Energy bounds for the spin-½ Heisenberg chain with period-doubling bonds

An infinite chain has spins Sₙ of length ½ (ħ = 1). A bond of type A adds −0.5 Sₙ·Sₙ₊₁ to H, and one of type B adds Sₙ·Sₙ₊₁. The letters are those of the infinite word that A → AB, B → AA generates. Bound the ground-state energy per site, e.

Bounds are rounded outwards (lower ones down, upper ones up). Gaps come from the printed bounds.

The word begins ABAAABABABAAABAAABAAABAB. The letter counts transform by [[1, 2], [1, 0]], with leading eigenvalue 2, so A and B have frequencies 2/3 and 1/3. Counting longer words in the substituted ones gives theirs likewise. Share each term equally among the windows of three spins that hold it. H is the sum of the windows' operators, so e is at least the mean of their lowest levels.

bonds | frequency | operator | lowest level
AA | 1/3 | −0.25 S₁·S₂ − 0.25 S₂·S₃ | −0.125
AB | 1/3 | −0.25 S₁·S₂ + 0.5 S₂·S₃ | −(1 + 2√7)/16 ≈ −0.39322
BA | 1/3 | 0.5 S₁·S₂ − 0.25 S₂·S₃ | −(1 + 2√7)/16 ≈ −0.39322

So e ≥ −0.3039.

On four spins equal shares give −0.3025. Shares may depend on the word, if they still add up along the chain. These optimized and rounded ones do better:

bonds | frequency | operator | lowest level
AAA | 1/6 | −0.5 S₂·S₃ | −0.125
AAB | 1/6 | −0.5 S₂·S₃ + 0.5 S₃·S₄ | −√3/4 ≈ −0.4330
ABA | 1/3 | 0 | 0
BAA | 1/6 | 0.5 S₁·S₂ − 0.5 S₂·S₃ | −√3/4 ≈ −0.4330
BAB | 1/6 | 0.5 S₁·S₂ − 0.5 S₂·S₃ + 0.5 S₃·S₄ | −(1 + 2√7)/8 ≈ −0.7864

So e ≥ −0.2963.

On five spins equal shares give −0.29731. These optimized and rounded ones do better:

bonds | frequency | operator | lowest level
AAAB | 1/6 | 0 | 0
AABA | 1/6 | −0.25 S₁·S₂ − 0.35 S₂·S₃ + 0.5 S₃·S₄ − 0.15 S₄·S₅ | −0.4884
ABAA | 1/6 | −0.15 S₁·S₂ + 0.5 S₂·S₃ − 0.35 S₃·S₄ − 0.25 S₄·S₅ | −0.4884
ABAB | 1/6 | −0.15 S₁·S₂ + 0.45 S₂·S₃ − 0.1 S₃·S₄ + 0.05 S₄·S₅ | −0.3868
BAAA | 1/6 | 0 | 0
BABA | 1/6 | 0.05 S₁·S₂ − 0.1 S₂·S₃ + 0.45 S₃·S₄ − 0.15 S₄·S₅ | −0.3868

So e ≥ −0.2918.

From above, cut the chain into blocks in symmetrized ground states, so that cut bonds average to zero. For example, open blocks have ground energies −0.125 for A, −0.750 for B, −0.375 for AAA, −0.908 for AAB, −0.866 for ABA and −1.521 for BAB. Optimized cuts give e ≤ −0.270 for blocks of up to 2 spins, −0.278 for 4, −0.2816 for 6, −0.2836 for 8, −0.2841 for 10, −0.28489 for 12 and −0.2855 for 14. With up to six, the main blocks are BAAAB (28% of the spins), AABAA (25%) and BABAB (19%). After 10 substitutions A and B become blocks of 1024 and 1024 spins that tile the chain with the frequencies of A and B. On them, matrix-product states of bond dimension 16 have energies of at most −294.33 and −294.33, so the mean energy over the mean length gives e ≤ −0.28743.

In the optimized lower bounds below, each window may pass to the next any operator on their common spins, which can beat the shares printed above. A gap is the distance to −0.28743, as a fraction of |e| ≈ 0.28743.

spins | words | equal shares | gap | optimized | gap | time
3 | 3 | −0.3039 | 5.7% | −0.3039 | 5.7% | 0.09 s
4 | 5 | −0.3025 | 5.2% | −0.2963 | 3.1% | 0.2 s
5 | 6 | −0.29731 | 3.4% | −0.2915 | 1.4% | 0.3 s
6 | 8 | −0.2954 | 2.8% | −0.2890 | 0.55% | 0.7 s
7 | 10 | −0.2943 | 2.4% | −0.2887 | 0.44% | 1 s
8 | 11 | −0.2936 | 2.1% | −0.28844 | 0.35% | 5 s

Hence −0.28844 ≤ e ≤ −0.28743. The lower bound comes from the optimized windows of eight spins in this table, by a separate certificate that is not printed.